A band-filling lower bound for the Kondo lattice model on the honeycomb lattice with second-neighbour bonds at n = 1

Spin-½ electrons move on an infinite two-dimensional lattice with sites A and B in each cell. Each site i also has a localized spin ½, labelled i′. Each cell's bonds, with the far end's cell offset in brackets, are of two types:
  α (first neighbours): A–B, B–A(1,0), B–A(0,1), with t = 1
  β (second neighbours): A–A(1,0), B–B(1,0), A–A(0,1), B–B(0,1), A–A(1,−1), B–B(1,−1), with t = 0.25
Each site has nine bonds.

  H = −Σ_bonds t T_ij + Σ_sites J_K S_i·S_i′,

with T_ij = Σ_σ (c†_iσ c_jσ + h.c.), n_i = n_i↑ + n_i↓ and S_i the spin at i. Here J_K = 4. There is n = 1 electron per site, and e is the ground-state energy per site. How well does Pauli's principle for composite fermions bound e?

Bounds are rounded outwards (lower ones down, upper ones up). Gaps and percentages come from the printed numbers.

All sites are equivalent, so a ground state averaged over lattice symmetries and spin rotations has ⟨n_iσ⟩ = 1/2. Let F_i = (S_i′·σ)c_i, with σ the Pauli matrices, and y = S_i·S_i′. Summed over spin, c†F = 2y and F†F = (3/4)n_i − 2y. The mean anticommutators are 1 for c and 3/4 − 2⟨y⟩ for F, with no cross term, and ⟨y⟩ ≥ −3/4 makes the latter at most 9/4. For any μ and λ, H − (μ − 3λ/4)N is a quadratic form in (c, F), and each level ε of the hopping matrix gives it the block [[ε − μ, 1 + λ/2], [1 + λ/2, λ]]. Since 0 ≤ A†A ≤ {A, A†} for any sum A of these operators, the matching block of occupations lies between 0 and diag(1, 9/4). Its least energy f is the sum of the negative eigenvalues of that diagonal matrix times the form's block. They solve E² − τE + D = 0, with τ the product's trace and D its determinant. With both spins,
  e ≥ μ − 0.75λ + 2 avg f(ε),
where avg is the mean over the levels.

At wave vector k the levels solve ε² + (cos k₁ + cos k₂ + cos(k₁ − k₂))ε − 2.625 − 1.75 cos k₁ − 1.75 cos k₂ + 0.125 cos 2k₁ + 0.25 cos(k₁ + k₂) − 1.75 cos(k₁ − k₂) + 0.125 cos 2k₂ + 0.25 cos(2k₁ − k₂) + 0.25 cos(k₁ − 2k₂) + 0.125 cos(2k₁ − 2k₂) = 0. Let w sum the products of t over the walks of j steps from A to each site. By j:
    1: 1 on B(−1,0), B(0,−1), B; 0.25 on A(−1,0), A(−1,1), A(0,−1), A(0,1), A(1,−1), A(1,0). Σw² = 3.375.
    2: 3.375 on A; 1.125 on 6 sites; 1 on 6 sites; 0.5 on 6 sites; 0.125 on 6 sites; 0.0625 on 6 sites. Σw² = 3405/128.
The moment M_j = avg ε^j is (−1)^j w at the start, and M_2j = Σw². These and longer walks give M_1 = 0, M_2 = 3.375, M_3 = −4.6875, M_4 = 3405/128, M_5 ≈ −80.039, M_6 ≈ 332.91, M_7 ≈ −1245.8 and M_8 ≈ 5018.5. Numbers marked ≈ are rounded from exact fractions, which the later steps use.

A site's |t| add up to 4.5, so x = ε/4.5 lies in [−1, 1], and any polynomial p(x) ≤ f there gives a bound. It suffices that p ≤ 0, p ≤ τ and p² − τp + D ≥ 0, which exact root isolation confirms. The mean of x^j is M_j/4.5^j, shown rounded where it is long.
  μ = −0.8, λ = 0.4: τ = ε + 1.7, D = 0.9ε − 2.52, p = −1.385x² + 2.298x − 0.954, and −1.1 + 2(−0.954 − 1.385 × 1/6) gives e ≥ −3.4697.
  μ = −0.8, λ = 0.4: τ = ε + 1.7, D = 0.9ε − 2.52, p = 0.118x⁴ − 0.191x³ − 1.344x² + 2.33x − 0.956, and −1.1 + 2(−0.956 − 1.344 × 1/6 − 0.191 × (−25/486) + 0.118 × 0.064872) gives e ≥ −3.4251.
  μ = −1, λ = 0.5: τ = ε + 2.125, D = 1.125ε − 2.390625, p = −1.211x⁶ − 1.79x⁵ − 0.121x⁴ + 0.314x³ − 1.209x² + 2.307x − 0.821, and −1.375 + 2(−0.821 − 1.209 × 1/6 + 0.314 × (−25/486) − 0.121 × 0.064872 − 1.79 × (−0.043375) − 1.211 × 0.040092) gives e ≥ −3.4099.
For the last, with each entry rounded from its exact value:
ε | τ | D | roots | f | p
−4.5 | −2.375 | −7.453 | −4.165, 1.790 | −4.165 | −4.193
−3.375 | −1.250 | −6.188 | −3.190, 1.940 | −3.190 | −3.193
−2.25 | −0.125 | −4.922 | −2.282, 2.157 | −2.282 | −2.287
−1.125 | 1.000 | −3.656 | −1.476, 2.476 | −1.476 | −1.477
0 | 2.125 | −2.391 | −0.814, 2.939 | −0.814 | −0.821
1.125 | 3.250 | −1.125 | −0.316, 3.566 | −0.316 | −0.317
2.25 | 4.375 | 0.141 | 0.032, 4.343 | 0 | −0.013
3.375 | 5.500 | 1.406 | 0.269, 5.231 | 0 | −0.317
4.5 | 6.625 | 2.672 | 0.431, 6.194 | 0 | −2.531

Upper bounds come from trial states. Uncorrelated sites, filled at random so as to minimize just the on-site terms, have energy −3. A Fermi sea among frozen local spins (hardly any net spin) gives e ≤ −1.9099. Separate strips holding 4/9 of the bonds, in matrix-product states of bond dimension 20, give e ≤ −3.1805. A gap is the distance from a lower bound to −3.1805, relative to the energy −3 + 3.1805 = 0.1805 gained over the uncorrelated sites.

Higher degrees use longer walks:
highest degree allowed | μ | λ | lower bound | gap | seconds
2 | −0.8 | 0.4 | −3.4697 | 160% | 0.2
4 | −0.8 | 0.4 | −3.4251 | 136% | 0.1
6 | −1 | 0.5 | −3.4099 | 127% | 0.2
8 | −1.05 | 0.56 | −3.4003 | 122% | 0.2
12 | −1.07 | 0.57 | −3.3974 | 120% | 0.3
16 | −1.08 | 0.58 | −3.3959 | 119% | 0.3
24 | −1.09 | 0.59 | −3.3947 | 119% | 0.7

Bounding the two parts of H separately gives −1.5762 for the free band (at degree 24) and −3 for the on-site term, or −4.5762 together, a gap of 773%. The table's last row closes 85% of that. With λ = 0, which leaves out the identity for F†F, degree 24 gives −3.4812 in place of −3.3947.

Anderson's bound instead spreads one cell of H − μN over equivalent terms of an operator h on the sites A00 B00 A01 A10, numbered from 1, and takes its lowest level over all particle numbers. Sites are named by position, so B10 is site B of cell (1,0). The best weights, at μ = 0, round to
  h = −3(T_12 + T_23 + T_24)/3 − 1.5(T_13 + T_14 + T_34)/3 + 3.62(S_1·S_1′ + S_3·S_3′ + S_4·S_4′)/3 + 4.38 S_2·S_2′ − 0.33(n_1 + n_3 + n_4)/3 + 0.33 n_2.
With 0, 1, 2, … electrons the lowest levels are about 0.00, −4.03, −5.73, −6.45, −7.085, −6.54, −5.49, −4.19, 0.00. The proved minimum gives e ≥ −7.0847/2 ≥ −3.5424.
Below, J_K varies, and new upper bounds are from mean-field states or uncorrelated sites.
J_K | separate parts | degree 24 | cluster | upper bound
1 | −2.3262 | −1.7522 | −1.9122 | −1.6005
2 | −3.0762 | −2.1882 | −2.3868 | −1.6715
4 | −4.5762 | −3.3947 | −3.5424 | −3.1805
8 | −7.5762 | −6.2003 | −6.2814 | −6.0000
16 | −13.5762 | −12.0981 | −12.1408 | −12.0000
The cluster never beats the degree-24 bound here.

Result: −3.3947 ≤ e ≤ −3.1805, a gap of 119%. The lower bound comes from band filling at degree 24, by a separate certificate that is not shown.